18 strictly correlated electrons in a dome-shaped dot

In the continuous plane, 18 electrons have a density ρ ∝ (1 − r²/4)^(3/2) for r < 2. Pairs at distance d repel with w = 1/d. V is the least mean repulsion of any plan, a joint distribution of the 18 positions with density ρ.

Bounds on V and on integrals are rounded outwards (lower ones down, upper ones up), and percentages come from the printed numbers unless stated otherwise. The tangent's constant term is rounded down.

For a closed-form bound, project each position stereographically to a unit vector X in three dimensions, with r = 0.82 on the equator. Then 1/d = cc′/|X − X′| for c² = 1.64/(0.6724 + r²). By its tangent in |X − X′|² near 1.45², 1/|X − X′| is at least 0.7064 + 0.328 X·X′. The pair sums are squares of Σc and ΣcX less self-terms, and a mean square is at least the squared mean. With ∫ρc ≥ 18.58, ∫ρc² ≤ 20.27 and |∫ρcX| ≥ 0.46, this gives V ≥ ½[0.7064(18.58² − 20.27) + 0.328(0.46² − 20.27)] ≥ 111.

Upper bounds. The mean number N(r) within r is 1, 2, … at r = 0.301, 0.429, 0.530, 0.619, 0.699, 0.774, 0.846, 0.915, 0.984, 1.05, 1.12, 1.19, 1.27, 1.34, 1.43, 1.53, 1.66. Cut ρ into 1800 thin annuli of equal weight, deal them into 100 equally likely configurations, optimize each one's angles and rotate it at random. Placing electrons at N(r) = t, 1 + t, 2 + t, … for 0 < t < 1 gives V ≤ 131.442, the zigzag t, 2 − t, 2 + t, 4 − t, 4 + t, … gives 131.285, and annealing the deal gives 131.208 (8 s).

Lower bounds. Suppose w ≥ g = u(r) + u(r′) + Σ_{l≤L} K_l(r, r′) cos lθ at all radii and mutual angles θ, where each kernel K_l is positive semidefinite. Summed over all pairs and self-pairs, its term is a sum of squared multipole moments, which average at least those of ρ (zero for l > 0). So V ≥ 17∫ρu + ½∬ρρK₀ − ½Σ∫ρK_l(r, r). A semidefinite program finds g in 20 radial splines, and interval arithmetic checks it everywhere, lowering it slightly where needed. Gaps to the best plan are relative to its repulsion:
L | unknowns | V ≥ | gap | time | g at r = r′ = 0.98
0 | 210 | 87.007 | 34% | 4 s | 0.510
1 | 420 | 112.542 | 14% | 5 s | 0.720 + 0.315 cos θ
2 | 630 | 122.734 | 6.5% | 5 s | 0.844 + 0.496 cos θ + 0.162 cos 2θ
3 | 840 | 127.379 | 2.9% | 6 s | 0.929 + 0.630 cos θ + 0.269 cos 2θ + 0.097 cos 3θ
4 | 1050 | 129.531 | 1.3% | 7 s | 0.989 + 0.723 cos θ + 0.347 cos 2θ + 0.158 cos 3θ + 0.055 cos 4θ
6 | 1470 | 130.946 | 0.20% | 10 s | 1.061 + 0.842 cos θ + 0.446 cos 2θ + 0.239 cos 3θ + 0.121 cos 4θ + 0.053 cos 5θ + 0.017 cos 6θ
8 | 1890 | 131.112 | 0.073% | 14 s | 1.084 + 0.880 cos θ + 0.478 cos 2θ + 0.268 cos 3θ + 0.144 cos 4θ + 0.072 cos 5θ + 0.032 cos 6θ + 0.011 cos 7θ + 0.002 cos 8θ
12 | 2730 | 131.116 | 0.070% | 27 s | 1.084 + 0.880 cos θ + 0.478 cos 2θ + 0.268 cos 3θ + 0.145 cos 4θ + 0.073 cos 5θ + 0.032 cos 6θ + 0.012 cos 7θ + 0.003 cos 8θ
Terms of g under 0.0005 in size are left out.

So 131.116 ≤ V ≤ 131.208. What follows is uncertified. In the best plan, multipole fluctuations account for 3% of the unrounded gap (l = 0), 8% (l = 1), 4% (l = 2), 4% (l = 3), 5% (l = 4) and 2% (l = 5). The rest is any other l, w − g on the plan's pairs, and discretization.

The bound's derivative approximates the Kantorovich potential v = δV/δρ; a trap −v would balance the repulsion. The last three columns are averages over the best plan, for an electron at r and for the count within r:
r | N(r) | ρ | v − v(1.8) | r² × outward force | distance to nearest neighbour | count's variance
0.13 | 0.19 | 3.6 | 10.9 | 0.03 | 0.54 | 0.2
0.23 | 0.59 | 3.5 | 10.7 | 0.14 | 0.55 | 0.2
0.48 | 2.48 | 3.3 | 9.76 | 1.21 | 0.55 | 0.5
0.65 | 4.38 | 3.0 | 8.77 | 2.80 | 0.56 | 0.5
0.79 | 6.22 | 2.8 | 7.78 | 4.67 | 0.58 | 0.2
0.92 | 8.07 | 2.5 | 6.76 | 7.02 | 0.60 | 0.3
1 | 9.23 | 2.3 | 6.09 | 8.68 | 0.62 | 1.2
1.2 | 12.10 | 1.8 | 4.34 | 12.50 | 0.68 | 0.5
1.3 | 13.44 | 1.6 | 3.49 | 14.05 | 0.69 | 1.1
1.5 | 15.72 | 1.0 | 1.92 | 16.31 | 0.77 | 0.5
1.7 | 17.27 | 0.52 | 0.590 | 17.39 | 0.86 | 0.5
1.8 | 17.72 | 0.30 | 0 | 17.61 | 0.95 | 0.2

How closely the rounded series for g follow w at r = r′ = 0.98 (rounded and not yet lowered, they can slightly exceed it):
θ | w | L = 1 | L = 2 | L = 4 | L = 12
15° | 3.909 | 1.024 | 1.463 | 2.127 | 2.624
30° | 1.971 | 0.993 | 1.355 | 1.761 | 1.905
45° | 1.333 | 0.943 | 1.195 | 1.334 | 1.332
60° | 1.020 | 0.878 | 1.011 | 0.992 | 1.018
75° | 0.838 | 0.802 | 0.832 | 0.791 | 0.838
90° | 0.722 | 0.720 | 0.682 | 0.697 | 0.722
105° | 0.643 | 0.638 | 0.575 | 0.641 | 0.644
120° | 0.589 | 0.563 | 0.515 | 0.585 | 0.589
150° | 0.528 | 0.447 | 0.495 | 0.509 | 0.529
180° | 0.510 | 0.405 | 0.510 | 0.510 | 0.509

Each program's dual is a relaxed pair distribution. In any plan 18 + 2⟨Σ_{i<j} cos lθ⟩ is a mean square, but these distributions need to keep it nonnegative only for l ≤ L:
l | L = 1 | L = 2 | L = 4 | L = 12 | plan
1 | 0.1 | 0.2 | 0.1 | 0.1 | 0.03
2 | −280 | 0.6 | 1.0 | 1.2 | 1.5
3 | 68 | −266 | 0.5 | 2.5 | 1.5
4 | 301 | 82 | 5 | 1.0 | 1.0
5 | −61 | 44 | −217 | 4 | 2.3
6 | −239 | 264 | 101 | 22 | 16